¹⁹O in the d5/2–s1/2–d3/2 shell model with pairing and quadrupole forces

¹⁹O is modelled as three neutrons outside an inert ¹⁶O core, in the finite basis of the orbits 0d5/2, 1s1/2 and 0d3/2 at ε = 0, 0.9 and 5.1 MeV. They interact only through pairing of time-reversed states, with G = 0.5 MeV (so that a J = 0 pair in one orbit gains (j + ½)G), and the force −0.4 MeV·(r₁r₂/b²)² P₂(cos θ₁₂) between distinct nucleons, for oscillator orbitals of length b. Bound the ground-state energy E, the lowest of 37 levels.

Bounds are rounded outwards (lower ones down, upper ones up). Gaps come from the printed numbers, and each set of other percentages is rounded to sum to 100%, counting any unlisted rest.

Diagonal elements of the interaction V, in MeV:
d5/2–d5/2, J = 0, 2, 4: −2.62, −0.11, 0.56
d5/2–s1/2, J = 2, 3: −0.16, 0.80
d5/2–d3/2, J = 1…4: −0.70, −0.08, 0.80, −0.16
s1/2–s1/2, J = 0: −0.50
s1/2–d3/2, J = 1, 2: 0.80, 0.16
d3/2–d3/2, J = 0, 2: −1.98, 0.59
Between J = 0 pairs in d5/2, s1/2, d3/2, V ≈ [−2.62, −2.25, −1.57; −2.25, −0.50, −1.84; −1.57, −1.84, −1.98].

Average over all determinants of (d5/2)³. Pair counts times means of the unrounded V are 3·0.124 for d5/2–d5/2. With Σε = 0, this centroid gives E ≤ 0.38.

H is the sum over 3 pairs of V + (ε₁ + ε₂)/2, whose lowest eigenvalues are at least −4.497 (J = 0), −1.019 (J = 2), 0.441 (J = 4) and 0.468 (J = 2). So E ≥ 3·(−4.497) ≥ −13.50. By Sasaki's bound one pair state holds at most (3 − 1)/2 = one pair, so filling the multiplets gives E ≥ 1·(−4.497) + 2·(−1.019) ≥ −6.54.

Minimizing ⟨H⟩ over two-body density matrices that obey necessary conditions gives a lower bound. Coupled to good angular momentum, the matrix has 30 entries. D, Q and G require ⟨O†O⟩ ≥ 0 for O = aa, a†a† and a†a, and T1 and T2 require ⟨O†O + OO†⟩ ≥ 0 for a†a†a† and a†a†a, in blocks labelled by the rank of O. Where a row's optimum clearly violates a block not yet imposed, one is named.
conditions | blocks, largest size | E ≥ | gap | violated eigenvalue | time
D | 5, 5 | −13.49 | 403% | G(1): −0.36 | 10 ms
DQ | 10, 5 | −13.49 | 403% | G(1): −0.36 | 20 ms
DG | 11, 8 | −4.92 | 92% | T2(1/2): −0.0060 | 40 ms
DQG | 16, 8 | −4.92 | 92% | T2(1/2): −0.0060 | 50 ms
+T1 | 22, 10 | −4.92 | 92% | T2(1/2): −0.0060 | 60 ms
+T2 | 29, 32 | −4.85 | 89% | – | 0.2 s
From above, Hartree–Fock (60 ms) gives −0.86 and diagonalization (37 states, 4 ms) gives −2.38. So −4.85 ≤ E ≤ −2.38 MeV, with the lower bound from the +T2 row, whose own certificate isn't printed. Gaps to that upper bound are shares of 2.76 MeV, the trial state's gain below the centroid.

In the trial state, the DQG certificate's squares make up its gap of 2.54 MeV (G 98%, D 2%). Of its 6 G blocks, these matter most. Listed, from unrounded values, are the lowest eigenvalue at the DQ optimum, the MeV lost if the block is dropped, its squares' value in the trial state, and the main transitions in its leading square.
block | eigenvalue | loss | value | transitions
(1) | −0.36 | 0.76 | 1.29 | 62% d5/2→d5/2, 29% d3/2→d3/2, 8% d3/2→d5/2
(3) | −0.35 | 0.45 | 1.12 | 33% s1/2→d5/2, 27% d3/2→d5/2, 19% d5/2→s1/2

The orbits' occupations (uncertified), and the number of pairs in the fullest J = 0 state, with I the total spin:
optimum | d5/2 | s1/2 | d3/2 | pairs | ⟨I²⟩
DQ | 2.04 | 0.71 | 0.25 | 3.00 | −19.3
DQG | 2.38 | 0.49 | 0.13 | 1.30 | 0.01
+T1 | 2.38 | 0.49 | 0.13 | 1.30 | 0.01
+T2 | 2.39 | 0.49 | 0.13 | 1.30 | 0.0
Hartree–Fock | 2.67 | 0.30 | 0.04 | 0.25 | 9.1
diagonalization | 2.54 | 0.37 | 0.09 | 0.72 | 8.8
The +T2 optimum is still no state, as an odd number of nucleons has ⟨I²⟩ ≥ 3/4.

Neighbouring nuclei, with the same H, have these two lower bounds and upper bound:
nucleus | DQG | +T2 | E ≤
¹⁸O | −4.05 | −4.05 | −4.04
¹⁹O | −4.92 | −4.85 | −2.38
²⁰O | −5.08 | −4.88 | −4.82
²¹O | −4.41 | −3.79 | −0.91
Removing a neutron from ¹⁹O changes E by −1.67 to 0.81 MeV. E(¹⁸O) + E(²⁰O) − 2E(¹⁹O) is between −4.17 and 0.84, which leaves its sign open.